Model of an ion on its third red and first blue sidebands with a Stark term and a Kerr term: lowest level of a sector

A doublet (σz = ±1, σ₊ = σ₋† = |↑⟩⟨↓|) couples to an untruncated oscillator a. In units of a's quantum,
H = a†a + 0.25σz − 0.1σz a†a + 0.05a†²a² + 0.2(a³σ₊ + a†³σ₋) + 0.4(a†σ₊ + aσ₋).
Enclose the lowest energy E among the states that H connects to |0,↓⟩ (no quanta).

Bounds are rounded outwards (lower ones down, upper ones up). Gaps, misses and percentage errors come from the printed numbers.

a³σ₊ annihilates |0,↓⟩, and a†σ₊ and a†³σ₋ alternately generate |0,↓⟩, |1,↑⟩, |4,↓⟩, |5,↑⟩, |8,↓⟩, …. In this chain d(n) = ⟨n|H|n⟩ and β(n) = ⟨n−1|H|n⟩², counting sites from 0.
|4j,↓⟩: d(2j) = 4j − 0.25 + 0.1(4j) + 0.05(4j)(4j−1) = 0.8j² + 4.2j − 0.25, β(2j) = 0.04(4j)(4j−1)(4j−2).
|4j+1,↑⟩: d(2j+1) = (4j+1) + 0.25 − 0.1(4j+1) + 0.05(4j+1)(4j) = 0.8j² + 3.8j + 1.15, β(2j+1) = 0.16(4j+1).
Thus d = −0.25, 1.15, 4.75, 5.75, 11.35, 11.95, 19.55, 19.75, … and β = 0, 0.16, 0.96, 0.8, 13.44, 1.44, 52.8, 2.08, ….

For any weight q > 0, a link can lower the energy by at most qψ(n)² + (β/q)ψ(n−1)², by a completed square. So H ≥ diag R, with R(n) = d(n) − q(n) − β(n+1)/q(n+1) and q(0) = 0. The weights q(2j) = 0.05(4j)(4j−1) and q(2j+1) = 0.32(4j+1) give
R(2j) = 0.8j² + 4.2j − 0.25 − 0.05(4j)(4j−1) − 0.5 = 4.4j − 0.75,
R(2j+1) = 0.8j² + 3.8j + 1.15 − 0.32(4j+1) − 0.8(4j+2) = 0.8j² − 0.68j − 0.77.
So R = −0.75, −0.77, 3.65, −0.65, 8.05, … and E ≥ R(1) = −0.77.

Now keep sites 0 to 4 exact. For the tail, q(2j) = 0.05(4j)(4j−1) and q(2j+1) = 0.25(4j+1) give
R(2j) = 0.8j² + 4.2j − 0.25 − 0.05(4j)(4j−1) − 0.64 = 4.4j − 0.89,
R(2j+1) = 0.8j² + 3.8j + 1.15 − 0.25(4j+1) − 0.8(4j+2) = 0.8j² − 0.4j − 0.7.
Beyond site 4, R(n) ≥ R(5) = 1.7 ≥ x = −0.3707, so there the pivots of H − x, eliminated inwards by p(n) = d(n) − x − β(n+1)/p(n+1), are at least q(n). From q(5) = 2.25, rounding down:
p(4): 11.7207 − 1.44/2.25 → 11.0807
p(3): 6.1207 − 13.44/11.0807 → 4.9077
p(2): 5.1207 − 0.8/4.9077 → 4.9576
p(1): 1.5207 − 0.96/4.9576 → 1.327
p(0): 0.1207 − 0.16/1.327 → 0.0001
All are positive, so E ≥ −0.3707. The state ψ = (100, −30, 6, −1) has Σψ² = 10937 and Σdψ² = −2500 + 1035 + 171 + 5.75 = −1288.25, and the links subtract 2(3000√0.16 + 180√0.96 + 6√0.8) ≥ 2763.4, so ⟨H⟩ ≤ (−1288.25 − 2763.4)/10937 ≤ −0.3704.

The coupling lowers the level by S = d(0) − E ≈ 0.121. Each row is a separate certificate, whose pivots keep more digits than the worked ones.
last site kept | lower (pivots) | upper (chain cut there) | gap/S | time
1 | −0.77 | −0.35 | 3.5 | 3 ms
2 | −0.3724 | −0.3700 | 0.020 | 3 ms
3 | −0.3722 | −0.3704 | 0.015 | 3 ms
4 | −0.3705787 | −0.3705715 | 6.0e-5 | 4 ms
5 | −0.3705752 | −0.3705727 | 2.1e-5 | 5 ms
6 | −0.370573134 | −0.370573118 | 1.3e-7 | 4 ms

The bound −0.77 misses by 330% of S, of which 8.2% is ⟨R⟩ − R(1) and 91.8% the dropped squares. Uncertified, ⟨a†a⟩ ≈ 0.0966 and ⟨σz⟩ ≈ −0.834.

Second-order perturbation theory about site 0 gives −0.25 − 0.16/1.4 ≈ −0.36429, which is too high by 5.2% of S. Fourth order adds (0.16/1.4²)(0.16/1.4 − 0.96/5) ≈ −0.00634, and the sum, −0.37063, is too low by 0.047% of S.

With the couplings scaled by λ, new round weights, and the miss and S taken from each row's upper bound:
λ | bound from the least R | E | its miss/S
0.25 | −0.26000 | [−0.25717, −0.25716] | 40%
0.5 | −0.3000 | [−0.2790, −0.2789] | 73%
1.5 | −6.590 | [−0.541, −0.540] | 2086%
2 | −31.08 | [−1.63, −1.62] | 2150%
3 | −209.3 | [−53.8, −53.7] | 291%